Rydberg blockade on a 5×4 array, at detuning Δ = 2

20 atoms sit on a square grid of spacing 1:
  1  2  3  4
  5  6  7  8
  9 10 11 12
 13 14 15 16
 17 18 19 20
A radius of 2.1 blockades 77 pairs. No such pair may be doubly excited. In units of half the Rabi frequency, H = −Σ σˣᵢ − Δk on the allowed configurations, where k counts excited atoms and Δ = 2. Bound the lowest energy E₀.

Bounds, including those on Hψ/ψ, ⟨k⟩ and the cliques' levels, are rounded outwards (lower ones down, upper ones up). Widths come from the printed bounds.

Keeping the blockade only inside the cliques {1,5,6,9}, {2,3,4,7}, {8,11,12,16}, {10,13,14,15,18}, {17,19}, {20} enlarges the space, which can only lower the energy. Each clique is then a superatom whose drive grows as √size, with lowest level −(2 + √(4 + 4×5))/2 > −3.45, −(2 + √(4 + 4×4))/2 > −3.237, −(2 + √(4 + 4×2))/2 > −2.733 and −(2 + √(4 + 4×1))/2 > −2.415, so E₀ ≥ −3.45 − 3×3.237 − 2.733 − 2.415 = −18.309.

Off-diagonal elements are ≤ 0, so E₀ ≥ min Hψ/ψ for any ψ > 0 (Barta). The N(k) configurations with k excitations leave at most F(k) atoms free to be excited. Take ψ = 0.81ᵏ. Then Hψ/ψ (last column) is lowest for an excited set that leaves the most free:
k | N | such a set | its free atoms | F | −k/0.81 − 2k − 0.81F ≥
0 | 1 | {} | {1…20} | 20 | −16.2
1 | 20 | {1} | {4,7,8,10…20} | 14 | −14.58
2 | 113 | {1,4} | {10,11,13…20} | 10 | −14.57
3 | 204 | {1,4,17} | {10,11,15,16,20} | 5 | −13.76
4 | 93 | {1,4,10,17} | {16,20} | 2 | −14.56
5 | 6 | {1,4,10,16,17} | {} | 0 | −16.18
So this ψ gives E₀ ≥ −16.20. From above, ψ = 1ᵏ weights the rows by N×1ᵏ ≈ 1, 20, 113, 204, 93, 6. The unrounded weights give ⟨k⟩ ≥ 2.883, so E₀ ≤ −(2 + 2/1)⟨k⟩ ≤ −11.53.

Now let ψ be any function of k. Barta gives E₀ ≥ −14.48 if every ratio r(k) = ψ(k+1)/ψ(k) has F(k)r(k) ≤ 14.48 − 2k − k/r(k−1). Rounding each down:
  r(0) = 14.48/20 → 0.724
  r(1) = (14.48 − 2 − 1/0.724)/14 → 0.7927
  r(2) = (14.48 − 4 − 2/0.7927)/10 → 0.7956
  r(3) = (14.48 − 6 − 3/0.7956)/5 → 0.9418
  r(4) = (14.48 − 8 − 4/0.9418)/2 → 1.1164
and finally 14.48 − 10 − 5/1.1164 ≈ 0.0013 ≥ 0. This is a tridiagonal eigenproblem with squared off-diagonals (k+1)F(k) = 20, 28, 30, 20, 10. Rayleigh's upper bound replaces F(k) by its mean (k+1)N(k+1)/N(k), giving 20, 2²×113/20 ≈ 22.6, 3²×204/113 ≈ 16.2, 4²×93/204 ≈ 7.29, 5²×6/93 ≈ 1.61.

Or each excited atom brings its own factor:
atoms | neighbours | factor | true occupation ≈
1, 4, 17, 20 | 1: {2,3,5,6,9} | 1.15 | 0.70
2, 3, 18, 19 | 2: {1,3…7,10} | 0.49 | 0.004
5, 8, 13, 16 | 5: {1,2,6,7,9,10,13} | 0.81 | 0.08
9, 12 | 9: {1,5,6,10,11,13,14,17} | 0.7 | 0.001
6, 7, 14, 15 | 6: {1,2,3,5,7…11,14} | 0.45 | 0.01
10, 11 | 10: {2,5,6,7,9,11…15,18} | 0.94 | 0.35
Of the 437 configurations, none is worse than the first of these three:
  {2,9,12,18} excited, none free: −8 − 2/0.49 − 2/0.7 ≥ −14.939
  {3,5,12,14} excited, none free: −8 − 1/0.49 − 1/0.81 − 1/0.7 − 1/0.45 ≥ −14.927
  {1,4,10,16,17} excited, none free: −10 − 3/1.15 − 1/0.94 − 1/0.81 ≥ −14.908
So E₀ ≥ −14.939, against −16.20 with one factor.

Barta's and Rayleigh's bounds, each optimized separately, with parameters counted after symmetry and widths relative to the 2.8916 that driving provably gains below −10:
  ψ(k), from the two tridiagonal eigenvalues (5 parameters): [−14.4796, −11.7856], 93%
  a factor per excited atom (6 parameters): [−14.9046, −12.8234], 72%
  × a function of k (10 parameters): [−13.6196, −12.8367], 27%
  × a factor per free atom (16 parameters, 0.1 s): [−13.1442, −12.8839], 9.0%
  × pair factors at distance 2 in the blockade graph (39 parameters, 0.1 s): [−12.9839, −12.8885], 3.3%
  eigenvector (all 437 configurations): [−12.8917, −12.8916]

Elsewhere ψ(k) gives [−3.93, −3.63] at Δ = −4, [−8.92, −7.38] at Δ = 0 and [−100.50, −100.08] at Δ = 20. For large Δ the ends approach −5Δ − 10/Δ and −5Δ − 1.61/Δ.